Eight pairs in 12 random-matrix levels, with constant pairing

A grain has 12 twofold levels at ε₁, …, ε₁₂ = 0, 1.4, 2.7, 3.3, 5, 5.6, 7, 7.8, 8.4, 9.3, 10.1, 11. With b_i† creating a pair in level i and n_i = b_i†b_i = 0 or 1, H = Σ 2ε_i n_i − Σ G_ij b_i†b_j, where G_ij = 0.5 for all i and j. Bound the lowest energy E of 16 electrons that are all paired (495 states).

Bounds are rounded outwards (lower ones down, upper ones up). Gaps come from the printed numbers.

The best single filling of eight levels gives E ≤ 65.6 − 4 = 61.6. Second-order perturbation theory lowers that by 0.5²/1.2 + 0.5²/2.8 + 0.5²/3 + 0.5²/4.6 + … (32 terms) ≈ 1.107, to 60.493, which the bounds below show to be over E. ⟨H⟩ is linear in the positive matrix P_ij = ⟨b_i†b_j⟩ of trace 8, and a single pair's energies are ≥ −1.05, 2.05, 4.68, 6.22, 9.35, …, so E ≥ 8·(−1.05) = −8.40. Yang's cap of 8·5/12 = 10/3 on P's eigenvalues gives E ≥ (10/3)·(−1.05) + (10/3)·2.05 + (4/3)·4.68 ≥ 9.57.

Projected BCS gives E ≤ 59.106 and diagonalization gives E ≤ 59.048, a gain of 2.552 on the single filling, and gaps are shares of that. Minimizing ⟨H⟩ under more and more conditions that every state obeys (⪰ 0 marks a Gram matrix) gives lower bounds:
(1) P ⪰ 0, ⟨n_i⟩ ≤ 1 and Σ⟨n_i⟩ = 8 (78 moments, 20 ms): E ≥ 25.275, gap 1323%. This optimum has |P(1,2)| = 1.00, above √((1 − ⟨n₁⟩)(1 − ⟨n₂⟩)) = √((1 − 1.00)(1 − 1.00)), which (2) forbids.
(2) Holes, ⟨b_i b_j†⟩ ⪰ 0 (78 moments, 20 ms): E ≥ 57.137, gap 75%.
(3) Positive density matrices for all 66 sets of two levels (144 moments, 0.2 s): E ≥ 57.137, no gain to these digits.
(4) ⟨n_i n_j⟩ ⪰ 0 and Σ_j ⟨n_i n_j⟩ = 8⟨n_i⟩ (144 moments, 0.1 s): E ≥ 58.924, gap 4.9%.
(5) The 24 matrices ⟨m b_i†b_j + (1 − m) b_j b_i†⟩ ⪰ 0, with m = n_k or 1 − n_k and i, j ≠ k (144 moments, 0.2 s): E ≥ 58.924, no gain to these digits.
(6) Both halves of (5) separately, with Σ_(k≠i,j) ⟨n_k b_i†b_j⟩ = 7 P_ij for i ≠ j (804 moments, 0.7 s): E ≥ 58.940, gap 4.2%.
At (5), dropping (2) gives 58.859, (3) gives 57.451 and (4) gives 58.370.

Some of the moments at some of these optima (uncertified), beside the trial states':
optimum | (1) | (2) | (4) | (6) | projected BCS | diagonalization
⟨n₁⟩ | 1.00 | 0.97 | 0.99 | 0.99 | 0.99 | 0.99
⟨n₅⟩ | 1.00 | 0.83 | 0.94 | 0.94 | 0.94 | 0.94
⟨n₆⟩ | 1.00 | 0.76 | 0.92 | 0.92 | 0.92 | 0.92
⟨n₇⟩ | 0.74 | 0.50 | 0.82 | 0.82 | 0.82 | 0.82
⟨n₈⟩ | 0.44 | 0.50 | 0.66 | 0.66 | 0.65 | 0.65
⟨n₉⟩ | 0.32 | 0.50 | 0.38 | 0.38 | 0.38 | 0.37
⟨n₁₀⟩ | 0.22 | 0.50 | 0.18 | 0.18 | 0.19 | 0.18
⟨n₁₁⟩ | 0.16 | 0.40 | 0.11 | 0.11 | 0.11 | 0.11
⟨n₁₂⟩ | 0.12 | 0.22 | 0.07 | 0.07 | 0.07 | 0.07
P(8,1) | 0.66 | 0.12 | 0.06 | 0.06 | 0.06 | 0.06
P(8,7) | 0.57 | 0.50 | 0.18 | 0.19 | 0.22 | 0.21
P(8,9) | 0.38 | 0.50 | 0.39 | 0.37 | 0.32 | 0.33
P(8,10) | 0.31 | 0.50 | 0.25 | 0.25 | 0.25 | 0.25
P(8,12) | 0.23 | 0.33 | 0.14 | 0.15 | 0.16 | 0.15
P's top eigenvalue | 8.00 | 3.40 | 1.86 | 1.86 | 1.84 | 1.83

In all, E is 58.940 to 59.048, with the lower bound from step (6), whose own certificate isn't printed. Other sectors are bounded by separate runs of step (6) and of the trial states. A single electron added to level 9 blocks it and brings ε = 8.4, for an energy of 68.744 to 68.778, while 8 pairs have 58.940 to 59.048 and 9 have 75.728 to 75.802. The first minus the mean of the other two, an odd–even difference, is 1.319 to 1.444, so an unpaired electron in this level costs energy.